28 + 4 + 4 unequal charges on the sphere S³ with the inverse-cube repulsion 1/r³

36 classical particles lie on the unit sphere in ℝ⁴: 28 of kind A with charge q = 1, 4 of kind B with charge q = 3 and 4 of kind C with charge q = 4. A pair at chord distance r has the energy qq′ times 1/r³. Enclose the lowest total energy E₀.

Bounds are rounded outwards (lower ones down, upper ones up). Unless stated otherwise, gaps come from the printed bounds.

With t = x·y = 1 − r²/2, two unit charges have f(t) = 1/(2 − 2t)^(3/2). The zonal polynomials of S³ are P₁ = t, P₂ = (4t² − 1)/3, P₃ = 2t³ − t, P₄ = (16t⁴ − 12t² + 1)/5, … By the addition theorem, Σ_ij z_i z_j P_k(t_ij) ≥ 0 for any weights z.

First take z = q. Then any h = Σ c_k P_k ≤ f with c₁, c₂, … ≥ 0 gives E₀ ≥ [3136c₀ − 128h(1)]/2, as Σq = 56 and Σq² = 128. That is the Delsarte–Yudin problem for M = 49/2 ≈ 24.5 equal particles. If their low multipoles vanished, a particle's partners would have Σ t^j = M⟨t^j⟩ − 1, with the uniform average ⟨t^j⟩, that is −1, 5.125, −1, 2.0625, −1, 0.9141, … The best h of degree m touches f at the nodes t of their Gauss or Radau rule, with weights w, and proves 64 Σ w f. The table uses the unrounded t and w.
m | t (w) | f(t) | lower bound
1 | −0.043 (23.5) | 0.3321 | 499
2 | −1 (4.49), 0.183 (19.01) | 0.1250, 0.4791 | 618
3 | −0.543 (10.88), 0.389 (12.62) | 0.1844, 0.7410 | 726.7
4 | −1 (1.41), −0.365 (11.78), 0.456 (10.32) | 0.1250, 0.2216, 0.8817 | 760.5
5 | −0.809 (3.56), −0.245 (10.63), 0.482 (9.3) | 0.1454, 0.2546, 0.9474 | 770.6

A single h touches f at the same t for all pairs, whatever their charges. Instead give pairs of the kinds a and b their own h_ab = c_ab + Σ G_k[a, b] P_k ≤ f. If the matrices G_k are positive semidefinite, each multipole term T_k = ½ Σ_ij q_i q_j G_k[a_i, a_j] P_k(t_ij) is nonnegative, and E is a constant plus Σ_pairs qq′(f − h_ab) + Σ T_k. A certificate of degree 3, checked in interval arithmetic, is
h_AA = 0.5957 + 1.177 P₁ + 1.042 P₂ + 0.738 P₃
h_AB = 0.5846 + 1.037 P₁ + 0.855 P₂ + 0.501 P₃
h_AC = 0.5763 + 0.984 P₁ + 0.784 P₂ + 0.429 P₃
h_BB = 0.5627 + 0.915 P₁ + 0.703 P₂ + 0.342 P₃
h_BC = 0.5518 + 0.868 P₁ + 0.644 P₂ + 0.292 P₃
h_CC = 0.5403 + 0.824 P₁ + 0.591 P₂ + 0.25 P₃
The G_k pass an exact positivity test, with determinants 8.6×10⁻⁷, 1.2×10⁻⁶, 4.3×10⁻⁷. The constant is qq′c_ab for each pair, less ½q² Σ_k G_k[a, a] for each particle:
E₀ ≥ 378 × 0.5957 + 336 × 0.5846 + 448 × 0.5763 + 54 × 0.5627 + 192 × 0.5518 + 96 × 0.5403 − 14 × 2.957 − 18 × 1.96 − 32 × 1.665 = 738.0248.

Semidefinite programs give the best certificates. The middle columns are the dual optimum's nearest shell with at least 0.05 partners, as t (partners), and are uncertified.
degree | A around A | A around B | A around C | B around B | B around C | C around C | lower bound | seconds
1 | 0.003 (27) | −0.033 (28) | −0.051 (28) | −0.07 (3) | −0.088 (4) | −0.107 (3) | 500 | 0.1
2 | 0.251 (20.9) | 0.197 (22.37) | 0.171 (24.48) | 0.138 (3) | 0.11 (2.92) | 0.081 (2.22) | 622 | 0.1
3 | 0.491 (13) | 0.408 (14.51) | 0.369 (17.54) | 0.315 (3) | 0.272 (1.39) | 0.226 (1.75) | 738.3 | 0.2
5 | 0.652 (7.81) | 0.521 (9.32) | 0.463 (12.38) | 0.371 (3) | 0.305 (1.21) | 0.236 (2.23) | 808.2 | 0.3
7 | 0.662 (6.11) | 0.544 (10.79) | 0.506 (12.03) | 0.383 (0.19) | 0.337 (2.09) | −0.328 (3) | 817.33 | 0.5
12 | 0.663 (5.98) | 0.547 (10.7) | 0.505 (12.4) | 0.396 (0.4) | 0.345 (1.75) | −0.284 (3) | 817.72 | 1.1
20 | 0.663 (5.98) | 0.547 (10.7) | 0.505 (12.4) | 0.396 (0.4) | 0.345 (1.75) | −0.284 (3) | 817.72 | 1.7

The best of 800 numerical descents has its nearest pairs in these ranges (up to four in a row).
pairs | t (partners) | energy of all such pairs
A around A | 0.72 to 0.49 (6.57), 0.41 to 0.23 (1.5), 0.17 to −0.14 (9), −0.3 to −0.65 (7) | 252.47
A around B | 0.58 to 0.52 (9.5), 0.19 (0.5), 0.11 to 0.08 (2), 0.004 to −0.18 (9) | 193.92
A around C | 0.55 to 0.47 (10), 0.1 (0.25), 0.02 to −0.02 (2.5), −0.09 to −0.21 (8.5) | 237.16
B around B | 0.43 (1), −0.12 (0.5), −0.22 (0.5), −0.74 (1) | 22.70
B around C | 0.38 to 0.35 (1.5), −0.28 to −0.32 (2), −0.64 (0.5) | 77.56
C around C | 0.35 to 0.29 (1.5), −0.34 (0.5), −0.82 (1) | 37.98
So 817.72 ≤ E₀ ≤ 821.79. Relative to the upper bound, the gap is 6.2% with a single h of degree 5, and with matrices 39% at degree 1, 24% at 2, 10% at 3, 1.7% at 5, 0.54% at 7, 0.50% at 12 and 0.50% at 20.

From unrounded values, the last gap comes from f − h on AA pairs (31%), T₇ (16%), T₆ (10%), f − h on AC pairs (7%) and other terms, each no larger (36% in all). In the degree-20 certificate, the top eigenvectors of G₁, G₂, …, times the charges, weight a C 3, 2.5, 1.93, 1.28, 0.52, −0.38, −1.58, −4.32 times as much as an A, against the charge ratio 4.